A sum of squares for a compass model in a field on a square

Each site has a spin ½ with Pauli matrices X, Y, Z, and a string is a product of these. Enclose the lowest eigenvalue E₀ of
  (a) H = 3Z₁Z₂ + 3X₁X₄ + 3X₂X₃ + 3Z₃Z₄ − 2X₁ − 2X₂ − 2X₃ − 2X₄
  (b) H = −2Z₁Z₂ − 2X₁X₄ − 2X₂X₃ − 2Z₃Z₄ − X₁ − 2X₂ − X₃ − 2X₄
  (c) H = −X₁X₂ − Z₁Z₄ − Z₂Z₃ − X₃X₄ − 2Z₁ − 2Z₂ − 2Z₃ − 2Z₄

Bounds are rounded outwards (lower ones down, upper ones up). Unless stated otherwise, percentages come from the rounded numbers as printed.

(a) Giving each term its own lowest eigenvalue, E₀ ≥ −20. The aim is to write the energy as a constant plus squares A†A, whose means cannot be negative. H is unchanged by the site permutations (1 2)(3 4) and (1 3)(2 4). Average the ground state over the group that these generate, and write ≃ between operators that then have equal means. Then H ≃ 6Z₁Z₂ + 6X₁X₄ − 8X₁. In A†A, two strings with real coefficients leave a cross term only if they commute, and a relative factor i reverses that. Take
  A₁ = 3X₂X₃ − 7Z₃Z₄ − 9X₂ − 11X₃ + 10iY₃Z₄ − 3iX₂Y₃Z₄
    A₁†A₁ = 369 − 194X₃ − 126X₂ + 238Z₃Z₄ + 240X₂X₃ ≃ 369 − 320X₁ + 238Z₁Z₂ + 240X₁X₄
Let W = A₁†A₁, and compare it with the energy term by term:
operator | coefficient in W | in 40H
Z₁Z₂ | 238 | 240
X₁X₄ | 240 | 240
X₁ | −320 | −320
1 | 369 | 0
So 40H ≃ W − 369 + 2Z₁Z₂. As ⟨W⟩ ≥ 0 and no string's mean exceeds 1 in size, E₀ ≥ (−369 − 2)/40 = −9.275.

For an upper bound, take these blocks side by side (unnormalized, with Z = 1 on ↑):
  |↑↑⟩ − |↑↓⟩ − |↓↑⟩ − 5|↓↓⟩ on sites 1 and 4, with ⟨X₁⟩ = ⟨X₄⟩ = 2/7, ⟨Z₁⟩ = ⟨Z₄⟩ = −6/7, ⟨X₁X₄⟩ = −2/7
  5|↑↑⟩ + |↑↓⟩ + |↓↑⟩ − |↓↓⟩ on sites 2 and 3, with ⟨X₂⟩ = ⟨X₃⟩ = 2/7, ⟨Z₂⟩ = ⟨Z₃⟩ = 6/7, ⟨X₂X₃⟩ = −2/7
A term's mean is the product of its parts' means in the blocks. This gives ⟨H⟩ = 3·(−6/7)·(6/7) + 3·(−2/7) + 3·(−2/7) + 3·(6/7)·(−6/7) − 2·(2/7) − 2·(2/7) − 2·(2/7) − 2·(2/7) = −412/49 ≤ −8.4081.

Hence −9.275 ≤ E₀ ≤ −8.4081, a gap of 10% of the trial energy's depth below the spectrum's mean (at 0). Numerically (uncertified) E₀ ≈ −9.2551, so the upper bound has 98% of the slack.

(b) Term by term, E₀ ≥ −14. H is unchanged by the site permutation (1 3)(2 4). Average the ground state over the group that this generates, and write ≃ between operators that then have equal means. Then H ≃ −4Z₁Z₂ − 4X₁X₄ − 2X₁ − 4X₂. Take
  A₁ = 3 − Z₁Z₂ − 3X₁
    A₁² = 19 − 6Z₁Z₂ − 18X₁
  A₂ = 6 − 2Z₁Z₂ − 3X₂X₃ − 3X₂
    A₂² = 58 − 24Z₁Z₂ − 36X₂X₃ − 36X₂ + 18X₃ ≃ 58 − 24Z₁Z₂ − 36X₁X₄ − 36X₂ + 18X₁
Let W = 2A₁² + A₂²:
operator | in W | in 9H
Z₁Z₂ | 2·(−6) − 24 = −36 | −36
X₁X₄ | −36 | −36
X₁ | 2·(−18) + 18 = −18 | −18
X₂ | −36 | −36
1 | 2·19 + 58 = 96 | 0
So 9H ≃ W − 96. As ⟨W⟩ ≥ 0, E₀ ≥ −32/3 ≥ −10.6667.

For an upper bound, take these blocks side by side:
  4|↑↑⟩ + 3|↑↓⟩ + 3|↓↑⟩ + 4|↓↓⟩ on sites 1 and 2, with ⟨X₁⟩ = ⟨X₂⟩ = 24/25, ⟨Z₁Z₂⟩ = 7/25
  4|↑↑⟩ + 3|↑↓⟩ + 3|↓↑⟩ + 4|↓↓⟩ on sites 3 and 4, with ⟨X₃⟩ = ⟨X₄⟩ = 24/25, ⟨Z₃Z₄⟩ = 7/25
This gives ⟨H⟩ = −2·(7/25) − 2·(24/25)·(24/25) − 2·(24/25)·(24/25) − 2·(7/25) − 24/25 − 2·(24/25) − 24/25 − 2·(24/25) = −10.5664.

Hence −10.6667 ≤ E₀ ≤ −10.5664, a gap of 0.95% of the trial energy's depth below the spectrum's mean (at 0). Numerically E₀ ≈ −10.5740, so the lower bound has 92% of the slack. Of the unrounded lower bound's slack in the ground state, in shares rounded to add up, the squares in turn hold 14%, 86%.

(c) Term by term, E₀ ≥ −12. H is unchanged by the site permutations (1 2)(3 4) and (1 3)(2 4). Average the ground state over the group that these generate, and write ≃ between operators that then have equal means. Then H ≃ −2X₁X₂ − 2Z₁Z₄ − 8Z₁. Take
  A₁ = 5 − X₁X₂ − Z₂Z₃ − 4Z₂
    A₁² = 43 − 10X₁X₂ − 10Z₂Z₃ − 40Z₂ + 8Z₃ ≃ 43 − 10X₁X₂ − 10Z₁Z₄ − 32Z₁
Let W = A₁²:
operator | in W | in 5H
X₁X₂ | −10 | −10
Z₁Z₄ | −10 | −10
Z₁ | −32 | −40
1 | 43 | 0
So 5H ≃ W − 43 − 8Z₁. Thus E₀ ≥ (−43 − 8)/5 = −51/5 = −10.2.

For an upper bound, start from the state with Z₁ = Z₂ = Z₃ = Z₄ = 1. With c = cos θ and s = sin θ, U = exp(iθG/2) has U†PU = cP + i·sPG if P anticommutes with G. Apply U in turn for
  G = X₁Y₂, c₁ = 40/41, s₁ = −9/41
  G = X₃Y₄, c₂ = 40/41, s₂ = −9/41
Only products of the fixed strings have nonzero means in the starting state, so ⟨X₁X₂⟩ = −s₁ = 9/41, ⟨Z₁Z₄⟩ = ⟨Z₂Z₃⟩ = c₁c₂ = 1600/1681, ⟨X₃X₄⟩ = −s₂ = 9/41, ⟨Z₁⟩ = ⟨Z₂⟩ = c₁ = 40/41, ⟨Z₃⟩ = ⟨Z₄⟩ = c₂ = 40/41. This gives ⟨H⟩ = −9/41 − 1600/1681 − 1600/1681 − 9/41 − 2·(40/41) − 2·(40/41) − 2·(40/41) − 2·(40/41) ≤ −10.1475.

Hence −10.2 ≤ E₀ ≤ −10.1475, a gap of 0.52% of the trial energy's depth below the spectrum's mean (at 0). Numerically E₀ ≈ −10.1661, so the lower bound has 65% of the slack.